Casimir bounds for Mn₁₁ as a polyhedron of 8 triangles, 2 quadrilaterals and 2 pentagons

Sites 1, 3, 5, 7, 9, 10, 11 are Mn⁴⁺ (s = 3/2); sites 2, 4, 6, 8 are Mn³⁺ (s = 2). H = Σ J Sᵢ·Sⱼ over 21 bonds (model values, cm⁻¹):
J = 40 on 2–9, 4–5, 5–6, 8–9
J = −20 on 1–7, 5–11, 9–11
J = 10 on 3–5, 3–9, 3–11, 5–10, 9–10, 10–11
J = −10 on 1–2, 1–4, 2–3, 3–4, 6–7, 6–10, 7–8, 8–10
Bound E₀, the lowest of its 1.0×10⁷ energies, by splitting H into solvable pieces.

Bounds, including those in the coupled state's steps, are rounded outwards (lower ones down, upper ones up). Gaps, the slack and its shares come from the printed numbers.

If H is a sum of pieces, E₀ is at least the sum of their lowest eigenvalues. S(A) sums the spins on the sites A, so S(A)² = Σ s(s+1) + 2Σ Sᵢ·Sⱼ. Two such spins of sizes a and b, coupled to c (written a ⊗ b → c), have S(A)·S(B) = [c(c+1) − a(a+1) − b(b+1)]/2. Images are under the 4 symmetries generated by (2 4)(5 9)(6 8) and (1 7)(2 6)(3 10)(4 8)(5 9).

Minimizing each bond, E₀ ≥ −8×10×(3/2)×2 − 3×20×(3/2)×(3/2) − 4×40×(3/2)×(2 + 1) − 6×10×(3/2)×(3/2 + 1) = −1320. That would need S₅·S(3,4,6,10) = −2×3.75 − 2×4.5 = −16.5, below its minimum −12.

A star is a site with some of its neighbours. A linear program shares the couplings among stars:
  10 S₅·S(3,4,6,10) ≥ −10×(3/2)×(7 + 1) = −120; likewise S₉·S(2,3,8,10)
  30 S₅·S(4,6) ≥ −30×(3/2)×(4 + 1) = −225; likewise S₉·S(2,8)
  10 S₁₁·S(3,10) ≥ −10×(3/2)×(3 + 1) = −60
  −10 S₁·S₂ ≥ −10×(3/2)×2 = −30; likewise S₁·S₄, S₆·S₇ and S₇·S₈
  −20 S₁·S₇ ≥ −20×(3/2)×(3/2) = −45
  −10 S₂·S₃ ≥ −10×2×(3/2) = −30; likewise S₃·S₄, S₆·S₁₀ and S₈·S₁₀
  −20 S₅·S₁₁ ≥ −20×(3/2)×(3/2) = −45; likewise S₉·S₁₁
Pairs in several pieces get their full J: 30 + 10 = 40 on 2–9 (and pairs equivalent by symmetry). So E₀ ≥ −2×120 − 2×225 − 60 − 4×30 − 45 − 4×30 − 2×45 = −1125. Triangles such as S(2,3,9)² gain nothing. Bicliques such as S(3,10)·S(5,9,11) gain nothing.

Any state's mean energy bounds E₀ from above. A collinear state with 5, 9, 11 down satisfies every bond and gives −4×120 − 3×45 − 8×30 − 6×22.5 = −990. In a coupled state Sᵢ acts as gᵢS(A) (projection theorem), with g = 1 at first. Joining A to B adds the energy K times the product S(A)·S(B), where K = Σ J gᵢgⱼ over the bonds between them:
  Align S(1,7) to 3: g = 1/2, inner bonds −20×2.25 = −45.
  Align S(2,3,8) to 11/2: g = 3/11 for s = 3/2 and 4/11 for s = 2, inner bonds −10×3 = −30.
  Align S(4,6,10) to 11/2: g = 3/11 for s = 3/2 and 4/11 for s = 2, inner bonds −10×3 = −30.
  S(4,6,10) with S₅, 11/2 ⊗ 3/2 → 4: product (20 − 35.75 − 3.75)/2 = −9.75, K = 2×40×(4/11) + 10×(3/11) = 350/11, energy −6825/22; g scales by (35.75 − 9.75)/20 = 13/10 and −3/10.
  S(2,3,8) with S₉, 11/2 ⊗ 3/2 → 4: product (20 − 35.75 − 3.75)/2 = −9.75, K = 2×40×(4/11) + 10×(3/11) = 350/11, energy −6825/22; g scales by (35.75 − 9.75)/20 = 13/10 and −3/10.
  S(2,3,8,9) with S(4,5,6,10), 4 ⊗ 4 → 8: product (72 − 20 − 20)/2 = 16, K = −2×10×(39/110)×(26/55) + 2×10×(−3/10)×(39/110) = −663/121, energy < −87.669; g scales by 1/2 and 1/2.
  S(2…6,8,9,10) with S₁₁, 8 ⊗ 3/2 → 13/2: product (48.75 − 72 − 3.75)/2 = −13.5, K = 2×10×(39/220) − 2×20×(−3/20) = 105/11, energy −2835/22; g scales by (72 − 13.5)/48.75 = 6/5 and −1/5.
  S(1,7) with S(2…6,8,9,10,11), 3 ⊗ 13/2 → 19/2: product (99.75 − 12 − 48.75)/2 = 19.5, K = −4×10×(78/275)×(1/2) = −312/55, energy −6084/55.
So E₀ ≤ −45 − 2×30 − 2×6825/22 − 87.669 − 2835/22 − 6084/55 < −1052.6, with S = 19/2.

method | certified E₀ | relative gap to −1082.97
21 bonds | ≥ −1320.0 | 22%
+ 139 stars | ≥ −1125.0 | 3.9%
+ 8 triangles | ≥ −1125.0 | 3.9%
+ 13 bicliques | ≥ −1125.0 | 3.9%
+ mixtures of S(A)², S(B)², S(A)·S(B) on pairs, ≤ 6 connected sites, stars or bicliques (0.2 s) | ≥ −1125.0 | 3.9%
SDP, ⟨O†O⟩ ≥ 0 for O linear in the spins (20 moments, <0.1 s) | ≥ −1588.5 | 47%
SDP, O quadratic (456 moments, 0.6 s) | ≥ −1083.69 | 0.066%
collinear | ≤ −990.0 | 8.6%
coupled | ≤ −1052.6 | 2.8%
matrix-product state (80 multiplets kept, S = 19/2, 2 s) | ≤ −1082.97 | 0

Uncertified ⟨Sᵢ·Sⱼ⟩, averaged over images, in the matrix-product state (coupled state in brackets): 2.88 (2.77) on 1–2, 2.25 (2.25) on 1–7, 2.93 (2.84) on 2–3, −3.62 (−3.55) on 2–9, −2.23 (−2.18) on 3–5, −2.61 (−2.39) on 3–11, 2.11 (2.03) on 5–11. The last split's slack, −1082.97 + 1125 = 42.03, divides among its pieces by how far their means in that state (from unrounded correlations) exceed their minima:
piece | mean | minimum | share with images
30 S₅·S(4,6) | −217.5 | −225 | 36%
10 S₁₁·S(3,10) | −52.2 | −60 | 19%
10 S₅·S(3,4,6,10) | −117.15 | −120 | 14%
−20 S₅·S₁₁ | −42.15 | −45 | 14%
−10 S₁·S₂ | −28.8 | −30 | 11%
−10 S₂·S₃ | −29.26 | −30 | 7%
−20 S₁·S₇ | −44.9999 | −45 | <0.5%
Rounding makes the shares total 101%.